Blume–Capel model on the kagome bilayer, with J₁, J₁′, J₂, h and D

The infinite kagome bilayer consists of the integer points (x, y, z) with z = 0 or 1, and x and y not both even, with metric R² = x² + xy + y² + z². Each site has a spin S = 0 or ±1, and H = Σ J SᵢSⱼ + Σ D Sᵢ² − Σ h Sᵢ, counting each pair once, with couplings labelled by symmetry class.

class | R² | example | pairs per site
1 | 1 | (1,0,0) to (0,1,0), Δz = 0 | 2
1′ | 1 | (1,0,0) to (1,0,1), Δz = ±1 | 1/2
2 | 2 | (0,1,0) to (1,0,1) | 2

Bound the ground-state energy per site, E₀, for (J₁, J₁′, J₂, h, D) = (3, −1, 1, 4, 2), (4, 1, 2, 1, 1) and (4, 3, 1, 2, −1).

With spatial averages M = ⟨S⟩, Q = ⟨S²⟩ and C = ⟨SᵢSⱼ⟩, the energy per site is E = 2J₁C₁ + (1/2)J₁′C₁′ + 2J₂C₂ − hM + DQ. An inequality that holds in every state of a small cluster can be averaged over all the cluster's symmetry images. That makes it a linear constraint on these moments in any configuration, periodic or not. Below, a, b, c, … are the values on a cluster's sites, in order, and brackets give the classes of their pairs. Each step adds a constraint that the last optimum violates, and minimizes E again. The steps were picked from a wider search, with the final certificate known.

For (3, −1, 1, 4, 2), E = −4M + 2Q + 6C₁ − (1/2)C₁′ + 2C₂. Term by term, E ≥ −25/2 at the moments (M, Q, C₁, C₁′, C₂) = (1, 0, −1, 1, −1).
On the site a (1,0,0), the integer N = a has ⟨N⟩ = M and ⟨N²⟩ = Q, so N(N−1) ≥ 0 gives L₁ = −M + Q ≥ 0. It was −1 at the last optimum; now linear programming gives E ≥ −21/2 at (1, 1, −1, 1, −1).
On (1,0,0), (0,1,0) [in class 1], (a+b)(a+b−1) ≥ 0 gives L₂ = −M + Q + C₁ ≥ 0. It was −1; now E ≥ −13/2 at (0, 1, −1, 1, −1).
On the equilateral triangle a (1,0,0), b (0,1,0), c (1,1,0) [all pairs in class 1], (a+b+c)(a+b+c−1) ≥ 0 gives L₃ = −M + Q + 2C₁ ≥ 0. It was −1; now E ≥ −9/2 at (1, 1, 0, 1, −1).
On (0,1,0), (1,0,1) [in class 2], (a+b)(a+b−1) ≥ 0 gives L₄ = −M + Q + C₂ ≥ 0. It was −1; now E ≥ −7/2 at (0, 1, −1/2, 1, −1).
On (1,0,0), (0,1,0), (1,1,1) [ab in class 1; ac, bc in 2], (a+b+c)(a+b+c−1) ≥ 0 gives L₅ = −3M + 3Q + 2C₁ + 4C₂ ≥ 0. It was −2; now E ≥ −5/2 at (1, 1, 0, 1, 0).
The certificate is E + 5/2 = (5/2)L₃ + (1/2)L₅ + 2(1 − Q) + (1/2)(1 − C₁′), in which no term is negative. From above, a search of periodic cells suggests S = −1 where x + y ≡ 0 mod 2; otherwise S = +1 (6-site cell). Per cell SᵢSⱼ sums to −4 over 12, 3 over 3 and −4 over 12 pairs, and the moments are (1/3, 1, −1/3, 1, −1/3), so E₀ = −5/2.
Relative to the ordering energy (a uniformly random configuration’s energy minus this one’s), 4/3 + 5/2 = 23/6, the gap went 261%, 209%, 104%, 52%, 26%, 0, and dropping one constraint reopens it to 65% (L₃) or 26% (L₅).

For (4, 1, 2, 1, 1), E = −M + Q + 8C₁ + (1/2)C₁′ + 4C₂. With L₁ to L₅, E ≥ −21/2 at (−1, 1, −1, −1, −1).
On the sites of L₃, ab + ac + bc ≥ −1 in all 3³ states, so L₆ = 1 + 3C₁ ≥ 0. It was −2; now E ≥ −101/18 at (−5/9, 1, −1/3, −1, −1).
On the sites of L₅, ab + ac + bc ≥ −1 in all 3³ states, so L₇ = 1 + C₁ + 2C₂ ≥ 0. It was −4/3; now E ≥ −23/6 at (1/3, 1, −1/3, −1, −1/3).
On a (1,0,0), b (0,1,0), c (1,1,0), d (1,0,1), e (0,1,1), f (1,1,1) [ab, ac, bc, de, df, ef in 1; ad, be, cf in 1′; ae, af, bd, bf, cd, ce in 2], N = a+b+c+d+e+f has ⟨N⟩ = 6M and ⟨N²⟩ = 6Q + 12C₁ + 6C₁′ + 12C₂, so N(N−1) ≥ 0 gives L₈ = −M + Q + 2C₁ + C₁′ + 2C₂ ≥ 0. It was −5/3; now E ≥ −3 at (1/3, 1, −1/3, 2/3, −1/3).
The certificate is E + 3 = (1/2)L₃ + (3/2)L₆ + (3/2)L₇ + (1/2)L₈. Take S = −1 at (0,1,0), (0,1,1); S = +1 at (1,0,0), (1,0,1); otherwise S = 0, with periods (2,0,0), (0,2,0) (6-site cell). Per cell SᵢSⱼ sums to −4 over 12, 2 over 3 and −4 over 12 pairs, and the moments are (0, 2/3, −1/3, 2/3, −1/3), so E₀ = −3.
Relative to the ordering energy, 2/3 + 3 = 11/3, the gap went 205%, 71%, 23%, 0, and dropping one constraint reopens it to 82% (L₆), 41% (L₇) or 23% (L₈). Dropping just L₃ costs nothing. In this structure (1,1,0) and its periodic copies can each change at no cost, and no two share a term, so the residual entropy is at least (1/6) ln 2 per site.

For (4, 3, 1, 2, −1), E = −2M − Q + 8C₁ + (3/2)C₁′ + 2C₂. With L₁ to L₈, E ≥ −29/6 at (1/3, 1, −1/3, −1, 1/2).
On (1,0,0), (1,0,1) [in class 1′], −a − b + ab ≥ −1 in all 3² states, so L₉ = 1 − 2M + C₁′ ≥ 0. It was −2/3; now E ≥ −9/2 at (1/3, 1, −1/3, −1/3, 1/6).
The certificate is E + 9/2 = 2L₆ + L₈ + (1/2)L₉ + 2(1 − Q). Take S = −1 where x + z ≡ 0 mod 2; otherwise S = +1 (6-site cell). Per cell SᵢSⱼ sums to −4 over 12, −3 over 3 and 4 over 12 pairs, and the moments are (0, 1, −1/3, −1, 1/3), so E₀ = −9/2.
Relative to the ordering energy, −2/3 + 9/2 = 23/6, the gap went 8.7%, 0, and dropping one constraint reopens it to 78% (L₆), 35% (L₈) or 8.7% (L₉).

The searches whose results were kept took 0.2 s.